Lower bounds from smaller clusters, for charges (+3, −3, +4, −3) of masses (5, 2, 1, 1)

Four point charges move in continuous three-dimensional space, with H = Σ pᵢ²/2mᵢ + Σᵢ<ⱼ qᵢqⱼ/rᵢⱼ and ħ = 1. Particles 1 to 4 have charges +3, −3, +4, −3 and masses 5, 2, 1, 1. E is the bottom of the spectrum, at zero total momentum. Labels such as 12 name groups of particles. Bound E by splitting H.

Bounds are rounded outwards (lower ones down, upper ones up). Gaps, and percentages of them, come from the printed numbers.

If H is split into pieces, E is at least the sum of their ground energies. An attraction −g/r with kinetic energy νk²/2, where the momentum k is conjugate to the separation, has the ground energy −g²/(2ν). An isolated pair has ν = 1/mᵢ + 1/mⱼ:
attracting pairs | g | ν | energy alone
12 | 9 | 0.7 | −405/7
14 | 9 | 1.2 | −33.75
23 | 12 | 1.5 | −48
34 | 12 | 2 | −36

Drop the repulsions (13, 24) and divide each particle's kinetic energy equally among its attractions. Rounded down, the pairs get ν₁₂ = 0.35; ν₁₄ = 0.6; ν₂₃ = 0.75; ν₃₄ = 1, so E ≥ −½[81/0.35 + 81/0.6 + 144/0.75 + 144/1] ≥ −351.22. Better, particle 1 gives 0.69 to 12 and 0.31 to 14; 2 gives 0.88 to 12 and 0.12 to 23; 3 gives 0.71 to 23 and 0.29 to 34; 4 gives 0.52 to 14 and 0.48 to 34. Then ν₁₂ = 0.578; ν₁₄ = 0.582; ν₂₃ = ν₃₄ = 0.77, and E ≥ −½[81/0.578 + 81/0.582 + 2 × 144/0.77] ≥ −326.67.

At zero total momentum p₁ can be eliminated, and any combination Σcₙpₙ with cⱼ − cᵢ = 1 (and c₁ = 0) is conjugate to the separation of i and j. A semidefinite program picks
k₁₂ = p₂ + 0.515p₃ + 0.293p₄, ν₁₂ = 0.597
k₁₄ = 0.158p₂ + 0.342p₃ + p₄, ν₁₄ = 0.814
k₂₃ = −0.255p₂ + 0.745p₃ + 0.179p₄, ν₂₃ = 1.099
k₃₄ = −0.088p₂ − 0.515p₃ + 0.485p₄, ν₃₄ = 1.265
To three decimals, Σνk² is 0.699p₂² + 1.199p₃² + 1.198p₄² + 0.4p₂·p₃ + 0.399p₂·p₄ + 0.398p₃·p₄, and twice the kinetic energy is 0.7p₂² + 1.2p₃² + 1.2p₄² + 0.4p₂·p₃ + 0.4p₂·p₄ + 0.4p₃·p₄. Unrounded, the latter minus the former is positive semidefinite. So E ≥ −½[81/0.597 + 81/0.814 + 144/1.099 + 144/1.265] ≥ −240.03.

A triple can also keep part of a repulsion. Each takes a positive part of the kinetic form, which fixes its three ν (rounded here, with their shares of the isolated values; the rest of each is spent in triples that lack that pair). Its energy is at least inf (hφ)/φ for its Hamiltonian h and any φ > 0 (Barta). Here log φ is a polynomial of 255 terms in compactified distances, and Bernstein expansions verify the infimum. With optimized shares:
124: potential −3.42/r₁₂ − 4.77/r₁₄ + 4.41/r₂₄, with ν₁₂ = 0.2602 (37%), ν₁₄ = 0.4753 (40%), ν₂₄ = 0.1573 (10%). Its pair 14 alone would have −23.94, and the triple is above −24.116.
123: potential −5.58/r₁₂ − 7.92/r₂₃ + 7.44/r₁₃, with ν₁₂ = 0.4339 (62%), ν₂₃ = 0.8215 (55%), ν₁₃ = 0.1910 (16%). Its pair 23 alone would have −38.18, and the triple is above −38.485.
234: potential −4.08/r₂₃ − 6/r₃₄ + 4.59/r₂₄, with ν₂₃ = 0.6079 (41%), ν₃₄ = 0.9381 (47%), ν₂₄ = 0.0760 (5.1%). Its pair 34 alone would have −19.19, and the triple is above −20.216.
134: potential −4.23/r₁₄ − 6/r₃₄ + 4.56/r₁₃, with ν₁₄ = 0.6408 (53%), ν₃₄ = 0.9402 (47%), ν₁₃ = 0.0719 (6.0%). Its pair 34 alone would have −19.14, and the triple is above −20.462.
So E ≥ −24.116 − 38.485 − 20.216 − 20.462 ≥ −103.28.

From above, the separately calculated fragments 12 + 34 give E ≤ −93.85, which 200 correlated Gaussians don't improve. Relative to that energy:
pieces | E ≥ | gap | seconds
pairs, equal shares | −351.22 | 274% | –
pairs, tuned shares | −326.67 | 248% | –
pairs, mixed momenta | −240.03 | 156% | 0.03
triples | −103.28 | 10% | 72
Thus −103.28 ≤ E ≤ −93.85, from the row for triples. Triples close 94% of the gap that pairs leave.

The rest is uncertified. The triples' own trial energies add up to −102.42, so up to about 9.1% of their gap comes from bounding them, and the rest from the splitting. With the repulsions dropped, the best triples would give about −233. The last column is the loss, relative to |E|, of the best splitting without that triple and its copies.
triple | loss without it
124 | 11%
123 | 32%
234 | 17%
134 | 18%